How strongly can electrons and light ions of charge 2 bind?

Electrons of charge −1 and principal masses 1, 1 and 5 neutralize ions of charge 2 and principal masses 4, 4 and 40, in three dimensions, with Coulomb forces, in Hartree units. Both are fermions, whose numbers of flavours (spins and valleys, electrons first) are (2, 1), (4, 8), (6, 1), (6, 4) or (12, 2). We bound e, the least energy per ion over all numbers of particles.

The ratios of lower to upper bounds come from the printed numbers, and are rounded up.

Freeze one species, and let the other, with ν flavours and density ρ, move among them. By the Lieb–Thirring inequality its kinetic energy is at least K∫ρ^(5/3), with K = 0.3(6π²/(1.456ν))^(2/3)/m, where the geometric mean mass m is 1.71 for electrons and 8.618 for ions. Each step is rounded to the safe side.

Baxter's inequality bounds the whole Coulomb energy by −pΣ1/Dᵢ, Dᵢ being a moving particle's distance to the nearest frozen one, and p = 5 for electrons or 8 for ions. Add and subtract μ for each moving particle. Minimizing over ρ, the well (p/r − μ)₊ around each frozen particle costs at most w/√μ, with w = (π²/2)(0.6/K)^(3/2)p³. So e ≥ −2μ − w/√μ for electrons, and −μ − 2w/√μ for ions.

Flavours | (2, 1) | (4, 8) | (6, 1) | (6, 4) | (12, 2)
electrons move: K | 1.307 | 0.8234 | 0.6283 | 0.6283 | 0.3958
w | 191.9 | 383.7 | 575.7 | 575.7 | 1152
best μ | 13.2 | 21.0 | 27.5 | 27.5 | 43.6
e ≥ | −79.3 | −126 | −165 | −165 | −262
ions move: K | 0.4116 | 0.1029 | 0.4116 | 0.1633 | 0.2593
w | 4447 | 35575 | 4447 | 17795 | 8894
best μ | 270 | 1080 | 270 | 682 | 429
e ≥ | −812 | −3246 | −812 | −2045 | −1288

Thomas–Fermi theory keeps the screening. By Teller's theorem its molecules lie above their separate atoms. For an atom of charge z, any screened potential zχ(br)/r with χ(0) = 1 gives E ≥ −1.6π(0.6/K)^(3/2)z^(5/2)I/√b − z²bJ/2, with I = ∫χ^(5/2)dy/√y and J = ∫χ′²dy. The best b turns that into −cz^(7/3)/K.

χ(y) | I, a Beta function | J | c ≤
(1 − y)³, cut at 1 | B(1/2, 17/2) = 0.6169 | 9/5 | 2.329
(1 − y)⁶, cut at 1 | B(1/2, 16) = 0.4466 | 36/11 | 2.291
(1 + y)^(−1/2) | B(1/2, 3/4) = 2.396 | 1/8 | 2.365
(1 + y)^(−1) | B(1/2, 2) = 1.3333 | 1/3 | 2.219

By the Lieb–Oxford inequality, exchange and correlation gain at most 1.64∫ρ^(4/3). A share x of the kinetic energy caps that at 1.64²/(4xK) for each moving particle (all for unit charge; moving ions have z = 1/2, and 16 times the energy). So e ≥ −a/(1 − x) − s/x, which at best is −(√a + √s)², with the atoms' a = 11.19/K and s = 1.3448/K for electrons, and 14.09/K and 10.7584/K for ions. Finally, split H = (T₁ + θV) + (T₂ + (1 − θ)V) to use both kinetic energies. Bounds −A and −B go with the coupling's square, so e ≥ −θ²A − (1 − θ)²B, or −AB/(A + B) at best.

Flavours | (2, 1) | (4, 8) | (6, 1) | (6, 4) | (12, 2)
electrons move: a | 8.562 | 13.59 | 17.81 | 17.81 | 28.28
s | 1.029 | 1.634 | 2.141 | 2.141 | 3.398
e ≥ | −15.6 | −24.7 | −32.4 | −32.4 | −51.3
ions move: a | 34.24 | 137.0 | 34.24 | 86.29 | 54.34
s | 26.14 | 104.6 | 26.14 | 65.89 | 41.50
e ≥ | −121 | −482 | −121 | −303 | −191
electrons' θ, by Teller | 0.89 | 0.95 | 0.79 | 0.90 | 0.79
e ≥, both, by Baxter | −72.3 | −122 | −138 | −153 | −218
e ≥, both, by Teller | −13.9 | −23.5 | −25.6 | −29.3 | −40.5

From above, distant atoms with two electrons in one spherical 1s orbital and the direction-averaged reduced mass 120/109 give e ≤ −3.135. Fermi seas at ion density n give tn^(2/3) − un^(1/3), or −u²/(4t) at best.

Flavours | (2, 1) | (4, 8) | (6, 1) | (6, 4) | (12, 2)
t, kinetic | 5.860 | 3.491 | 3.092 | 2.773 | 1.948
u, exchange | 5.100 | 3.067 | 4.560 | 3.324 | 3.619
e ≤, seas | −1.10 | −0.673 | −1.68 | −0.996 | −1.68
best lower/best upper | 4.44 | 7.50 | 8.17 | 9.35 | 13.0

So the matter is stable, and its binding is known to within a factor that runs from 4.44 to 13.0.